Rabi model with a Kerr term: which of two sectors lies lower

A doublet (σz = ±1, σ₊ = σ₋† = |↑⟩⟨↓|) couples to an untruncated oscillator a. In units of a's quantum,
H = a†a + 1.5σz + 0.05a†²a² + 0.6(a + a†)(σ₊ + σ₋).
E₁ is the lowest energy among the states that H connects to |0,↓⟩ (no quanta), and E₂ the same for |0,↑⟩. Enclose E₂ − E₁.

Bounds are rounded outwards (lower ones down, upper ones up), and pivots are rounded down. Gaps come from the printed numbers.

First sector. aσ₊ annihilates |0,↓⟩, and a†σ₊ and a†σ₋ alternately generate |0,↓⟩, |1,↑⟩, |2,↓⟩, |3,↑⟩, |4,↓⟩, …. In this chain d(n) = ⟨n|H|n⟩ and β(n) = ⟨n−1|H|n⟩², counting sites from 0.
|2j,↓⟩: d(2j) = 2j − 1.5 + 0.05(2j)(2j−1) = 0.2j² + 1.9j − 1.5, β(2j) = 0.36(2j).
|2j+1,↑⟩: d(2j+1) = (2j+1) + 1.5 + 0.05(2j+1)(2j) = 0.2j² + 2.1j + 2.5, β(2j+1) = 0.36(2j+1).
Thus d = −1.5, 2.5, 0.6, 4.8, 3.1, 7.5, 6, 10.6, … and β = 0, 0.36, 0.72, 1.08, 1.44, 1.8, 2.16, 2.52, ….

Second sector. aσ₋ annihilates |0,↑⟩, and a†σ₋ and a†σ₊ alternately generate |0,↑⟩, |1,↓⟩, |2,↑⟩, |3,↓⟩, |4,↑⟩, ….
|2j,↑⟩: d(2j) = 2j + 1.5 + 0.05(2j)(2j−1) = 0.2j² + 1.9j + 1.5, β(2j) = 0.36(2j).
|2j+1,↓⟩: d(2j+1) = (2j+1) − 1.5 + 0.05(2j+1)(2j) = 0.2j² + 2.1j − 0.5, β(2j+1) = 0.36(2j+1).
Thus d = 1.5, −0.5, 3.6, 1.8, 6.1, 4.5, 9, 7.6, … and β = 0, 0.36, 0.72, 1.08, 1.44, 1.8, 2.16, 2.52, ….

In the first sector, ψ = (20, −3, 1) has Σψ² = 410 and Σdψ² = −600 + 22.5 + 0.6 = −576.9, and the links subtract 2(60√0.36 + 3√0.72) ≥ 77.09, so ⟨H⟩ ≤ (−576.9 − 77.09)/410 ≤ −1.595. For any weight q > 0, a link can lower the energy by at most qψ(n)² + (β/q)ψ(n−1)², by a completed square. So H ≥ diag R, with R(n) = d(n) − q(n) − β(n+1)/q(n+1) and q(0) = 0. In the second sector, q(2j) = 1.5(2j) and q(2j+1) = 0.75(2j+1) give
R(2j) = 0.2j² + 1.9j + 1.5 − 1.5(2j) − 0.48 = 0.2j² − 1.1j + 1.02,
R(2j+1) = 0.2j² + 2.1j − 0.5 − 0.75(2j+1) − 0.24 = 0.2j² + 0.6j − 1.49.
Beyond site 3, R(n) ≥ R(6) = −0.48 ≥ x = −0.836, so there the pivots of H − x, eliminated inwards by p(n) = d(n) − x − β(n+1)/p(n+1), are at least q(n). From q(4) = 6, rounding down:
p(3): 2.636 − 1.44/6 → 2.396
p(2): 4.436 − 1.08/2.396 → 3.985
p(1): 0.336 − 0.72/3.985 → 0.155
p(0): 2.336 − 0.36/0.155 → 0.013
All are positive, so E₂ ≥ −0.836 > −1.595 ≥ E₁.

Conversely, for E₂, ψ = (13, −50, 11, −4) has Σψ² = 2806 and Σdψ² = 253.5 − 1250 + 435.6 + 28.8 = −532.1, and the links subtract 2(650√0.36 + 550√0.72 + 44√1.08) ≥ 1804.8, so ⟨H⟩ ≤ (−532.1 − 1804.8)/2806 ≤ −0.832. For E₁, q(2j) = 0.9(2j) and q(2j+1) = 1.6(2j+1) give
R(2j) = 0.2j² + 1.9j − 1.5 − 0.9(2j) − 0.225 = 0.2j² + 0.1j − 1.725,
R(2j+1) = 0.2j² + 2.1j + 2.5 − 1.6(2j+1) − 0.4 = 0.2j² − 1.1j + 0.5.
Beyond site 3, R(n) ≥ R(7) = −1 ≥ x = −1.598, and from q(4) = 3.6:
p(3): 6.398 − 1.44/3.6 → 5.998
p(2): 2.198 − 1.08/5.998 → 2.017
p(1): 4.098 − 0.72/2.017 → 3.741
p(0): 0.098 − 0.36/3.741 → 0.001
Hence 0.759 ≤ E₂ − E₁ ≤ −0.832 + 1.598 = 0.766.

With more digits, and the two gaps' sum relative to the splitting of about 0.762:
last site kept | E₁ | E₂ | both gaps/splitting | decided | time
1 | [−1.5974, −1.5880] | [−0.90, −0.66] | 0.33 | yes | 7 ms
2 | [−1.59649, −1.59555] | [−0.837, −0.818] | 0.026 | yes | 7 ms
3 | [−1.596279, −1.596228] | [−0.8350, −0.8332] | 0.0024 | yes | 7 ms
4 | [−1.5962680, −1.5962659] | [−0.83478, −0.83466] | 1.6e-4 | yes | 8 ms
5 | [−1.596267802, −1.596267717] | [−0.8347468, −0.8347427] | 5.5e-6 | yes | 7 ms
So 0.7615209 ≤ E₂ − E₁ ≤ 0.7615252 from the last row, against 1 without the coupling. The last row's upper states have ⟨a†a⟩ ≈ 0.0342 and ⟨σz⟩ ≈ −0.950, against ⟨a†a⟩ ≈ 0.997 and ⟨σz⟩ ≈ −0.801 (uncertified).

With the couplings scaled by λ:
λ | E₂ − E₁
0.25 | [0.983, 0.984]
0.5 | [0.935, 0.936]
0.75 | [0.859, 0.860]
1 | [0.761, 0.762]
1.25 | [0.646, 0.647]
1.5 | [0.520, 0.521]
2 | [0.269, 0.270]